Certifying the spin gap of the anion of 1,4-dihydropyrazine in the Hubbard model

The neutral parent is C₄H₆N₂, with the SMILES C1=CNC=CN1. Its six heavy atoms, numbered in that order, have one π orbital each, and the six bonds are 1–2–3–4–5–6 and 1–6. The Hamiltonian is H = −t Σ hᵢⱼ + Σ εᵢnᵢ + U Σ nᵢ↑nᵢ↓, where hᵢⱼ = Σσ (c†ᵢσ cⱼσ + h.c.) hops along a bond. Here t = 1 and U = 2, so energies are in units of t. The site energy εᵢ is −2.5 on nitrogens 3 and 6, and 0 elsewhere.

For nine π electrons in this finite lattice model, E(S) is the lowest energy with total spin S. Which spin lies lowest, and by how much?

Bounds are rounded outwards (lower ones down, upper ones up, after a tiny safety margin that can shift even round values). Gaps and percentages come from the rounded numbers.

The Hückel levels are −3.351, −3, −1, −0.149, 1 and 1.500, so nine free electrons leave an open shell, with one in the orbital at 1. Atom by atom, the frontier orbital is (0.50, −0.50, 0, 0.50, −0.50, 0) at 1.

S | multiplets | free electrons | E(S) ≤ (numerical eigenvector)
1/2 | 70 | −14.00 | −7.348
3/2 | 20 | −12.35 | −6.350

The trial states suggest Δ = E(3/2) − E(1/2) ≈ 0.998, but a positive lower bound on Δ needs a lower bound on E(3/2) above −7.348. We minimize ⟨H⟩ over moments for which ⟨A†B⟩ is a positive semidefinite matrix, and verify the dual solution in interval arithmetic. The sector enters as ⟨A†Z⟩ = 0 for Z = Σnᵢ − 9 and the total Sᶻ − S and S⁺, which annihilate a multiplet's top state. Operators that lead to an impossible sector are set to annihilate the state. Moments are averaged over the four permutations of the atoms that preserve H. Rung 0 draws A and B from 1, cᵢσ, nᵢ, nᵢ↑nᵢ↓, cᵢ↑cᵢ↓ and the spins Sᵢ, and each later rung adds a family, all together with adjoints, spin-rotated images and i ↔ j.

rung | added | moments | seconds | E(1/2) ≥ | E(3/2) ≥ | Δ ≥ | Δ ≤
0 | – | 72 and 72 | 0.2 | −8.001 | −6.351 | 0.997 | 1.651
1 | nᵢ↓cᵢ↑ on the 6 atoms | 100 and 100 | 0.3 | −7.549 | −6.351 | 0.997 | 1.199
2 | Sᶻᵢcⱼ↑ + S⁻ᵢcⱼ↓ on the 6 bonds | 188 and 188 | 0.7 | −7.390 | −6.351 | 0.997 | 1.040
3 | Sᶻᵢcₖ↑ + S⁻ᵢcₖ↓ on the 6 pairs i, k two bonds apart | 330 and 330 | 1.6 | −7.375 | −6.351 | 0.997 | 1.025
4 | c†c and cc on all 15 pairs (the D, Q and G conditions) | 504 and 504 | 4.9 | −7.349 | −6.351 | 0.997 | 0.999

Rung 0 is the first to prove Δ > 0, and the last bracket is 0.20% as wide as the expected gap. So the ground state is a doublet, and these bounds put every other spin at least 0.997 higher. Here the sectors are small enough for verified Cholesky factorizations of H − E. With the numerical eigenvectors they give −7.3485 ≤ E(1/2) ≤ −7.3484 and −6.3508 ≤ E(3/2) ≤ −6.3507, so 0.9976 ≤ Δ ≤ 0.9978. The differences of each rung's two lower bounds, 1.198, 1.039, 1.024 and 0.998 from rung 1 on, are only estimates. At rung 4, a rotation-invariant mixture with only ⟨S²⟩ ≥ 15/4 has 229 moments and gives E(3/2) ≥ −6.351, with no loss at these digits. Keeping Sᶻ = 3/2 but dropping the condition on S⁺ gives −6.351, with no loss at these digits.

Some uncertified moments at rung 4, beside the symmetry-averaged trial states', are:

moment | S = 1/2, optimum | S = 1/2, trial | S = 3/2, optimum | S = 3/2, trial
⟨Sᶻ₁⟩ | 0.127 | 0.127 | 0.328 | 0.328
⟨Sᶻ₃⟩ | −0.004 | −0.004 | 0.094 | 0.094
⟨h₁₂⟩ | 1.294 | 1.294 | 0.577 | 0.577
⟨h₁₆⟩ | 0.476 | 0.476 | 0.535 | 0.535
electrons per orbital at −3.000 | 1.996 | 1.996 | 2.000 | 2.000
electrons per orbital at −1.000 | 1.966 | 1.966 | 2.000 | 2.000
electrons per orbital at −0.149 | 1.959 | 1.959 | 1.000 | 1.000
electrons per orbital at 1.000 | 1.021 | 1.021 | 1.000 | 1.000
electrons per orbital at 1.500 | 0.061 | 0.061 | 1.000 | 1.000